Eight spin-polarized electrons on Haldane's sphere at 2l = 21 with V₁ and V₃ repulsion

N = 8 spin-polarized electrons share the 22 orbitals of one Landau level on a sphere, a finite shell with l = 21/2. That is the value 2l = 3 N − 3 of Laughlin's ν = 1/3 state. With n_m the number of pairs of angular momentum 2l − m (m odd), and Haldane's pseudopotentials V_m as coefficients,
H = n₁ + 0.5 n₃.
Bound the ground-state energy E.

Bounds are rounded outwards (lower ones down, upper ones up), and the certificate's constant down. Gaps come from the printed numbers, and the shares of the excess are rounded to sum to 100%.

The 11 numbers n_m ≥ 0 sum to 28. Spread evenly over the pair states they give 7.21, the mean energy of all 319,770 states. The occupations 1100000000111110000001 of the L_z orbitals give E ≤ 4.55. An unrestricted determinant (0.2 s) gives E ≤ 4.31. The best vector in 8,512 occupation states (0.4 s) gives E ≤ 3.56. Gaps to the best upper bound are given as shares of the 3.65 gained below that mean.

Minimizing ⟨H⟩ over mean n_m, under conditions that every state obeys, bounds E from below. The rank-k density multipole has the square G_k = 8 + 2 Σ R_k(m) n_m ≥ 0, where the 6j symbol in R_k(m) = 22(−1)^m{21/2 21/2 21−m; 21/2 21/2 k} makes it a polynomial in x = (21 − m)(22 − m)/241.5 − 1: R₁ = x, R₂ = (483 x² + 2 x − 161)/320.
The G_k with k ≤ 2 leave the bound at the trivial 0.
With G₁, …, G₃ alone, the minimum 1.33 has n₁ ≈ 1.34, n₅ ≈ 17.51, n₁₃ ≈ 2.94 and n₁₅ ≈ 6.21, where R₃ ≈ −0.083, −0.198, 0.197, −0.163 and G₁ = G₂ = G₃ = 0. Dually, with rounded multipliers, every V_m ≥ 0.2840 + 0.7074 R₁ + 0.6639 R₂ + 0.2828 R₃, and Σ R_k n_m ≥ −4, so E ≥ 28·0.2840 − 4·1.6541 ≥ 1.33.
With G₁, …, G₆ alone, the minimum 1.38 has n₁ ≈ 1.39, n₅ ≈ 17.29, n₁₃ ≈ 5.62, n₁₅ ≈ 2.54 and n₂₁ ≈ 1.16, where R₆ ≈ −0.432, −0.168, −0.103, −0.425, 1.000 and G₁ = G₂ = G₃ = G₆ = 0. Dually, again with rounded multipliers, every V_m ≥ 0.2880 + 0.7090 R₁ + 0.6710 R₂ + 0.2701 R₃ + 0.0200 R₆, so E ≥ 28·0.2880 − 4·1.6701 ≥ 1.38.
With G₁, …, G₈ alone, the minimum 1.52 has n₁ ≈ 1.52, n₅ ≈ 16.45, n₉ ≈ 1.39, n₁₁ ≈ 2.61, n₁₅ ≈ 2.60 and n₁₇ ≈ 3.43, where R₇ ≈ −0.323, −0.303, 0.186, −0.282, 0.319, 0.328 and G₁ = G₂ = G₃ = G₆ = G₇ = 0.
Each row gives the bound, and the multipole that its minimum violates most, both from unrounded n_m.
conditions | E ≥ | gap | worst multipole | time
G_k, k ≤ 2 | 0.00 | 98% | G₁₃ = −17 | <1 ms
G_k, k ≤ 3 | 1.33 | 61% | G₆ = −4.9 | <1 ms
G_k, k ≤ 4 | 1.33 | 61% | G₆ = −4.9 | <1 ms
G_k, k ≤ 5 | 1.33 | 61% | G₆ = −4.9 | 1 ms
G_k, k ≤ 6 | 1.38 | 60% | G₇ = −6.2 | 1 ms
G_k, k ≤ 8 | 1.52 | 56% | G₁₃ = −3.6 | 2 ms
G_k, k ≤ 10 | 1.52 | 56% | G₁₃ = −3.6 | 3 ms
G_k, k ≤ 12 | 1.52 | 56% | G₁₃ = −3.6 | 4 ms
G_k, k ≤ 16 | 1.67 | 52% | all ≥ 0 | 6 ms

A rounded certificate for the full linear program subtracts
0.355 G₁ + 0.287 G₂ + 0.101 G₃ + 0.015 G₆ + 0.011 G₇ + 0.04 G₁₂ + 0.079 G₁₃ + 0.041 G₁₄
from H, leaving the constant −7.4320 and pair energies ≥ 0.3245. So E ≥ 28·0.3245 − 7.4320 ≥ 1.65. The best trial state's excess of 1.91 over that sits, by unrounded values, in n₃ (27%), G₃ (19%), G₂ (17%), G₁₃ (12%), G₁₄ (7%) and G₁₂ (7%), with the other 11% in smaller terms. The unrounded certificate, which isn't printed, proves the stronger 1.67.

For cubic O, O†O + OO† has no three-body part, so it constrains the n_m too. Its positivity for O = a†a†a† (T1: 27 blocks up to 4×4, 40 ms) gives 1.69 (gap 51%). Adding O = a†a†a (T2: 31 blocks up to 11×11, 0.1 s) gives 2.96 (gap 16%). In all, 2.96 ≤ E ≤ 3.56, with the lower bound from the run with T2, whose own certificate isn't printed.

The mean n_m for m ≤ 19 at each optimum, and the structure factor from all the unrounded n_m (uncertified):
m | x | spread evenly | linear program | + T1, T2 | best trial
1 | 0.74 | 4.97 | 1.68 | 2.06 | 1.42
3 | 0.42 | 4.48 | 0 | 1.83 | 4.27
5 | 0.13 | 4.00 | 14.96 | 9.62 | 7.91
7 | −0.13 | 3.52 | 1.97 | 4.34 | 3.35
9 | −0.35 | 3.03 | 2.26 | 2.87 | 2.12
11 | −0.54 | 2.55 | 0 | 1.53 | 2.18
13 | −0.70 | 2.06 | 1.03 | 0.80 | 2.65
15 | −0.83 | 1.58 | 3.96 | 1.45 | 2.35
17 | −0.92 | 1.09 | 0.32 | 1.95 | 1.17
19 | −0.98 | 0.61 | 1.47 | 1.29 | 0.49
G_k/8 for k = 1, …, 12, linear program: 0, 0, 0, 2.29, 1.61, 0, 0, 0.97, 1.59, 2.16, 0.47, 0.
+ T1, T2: 0.002, 0.11, 0.31, 2.01, 0.92, 0.51, 0.48, 0.83, 1.36, 1.18, 0.77, 0.42.
Best trial: 0.00, 0.14, 0.45, 1.21, 1.56, 0.68, 0.68, 0.91, 1.00, 0.95, 0.62, 0.42.

With the same H and other fluxes:
2l | E ≥ | E ≤
19 | 3.94 | 4.55
20 | 3.42 | 4.08
21 | 2.96 | 3.56
22 | 2.56 | 3.20
The cusp E(20) + E(22) − 2E(21) lies between −1.14 and 1.36, which leaves its sign open.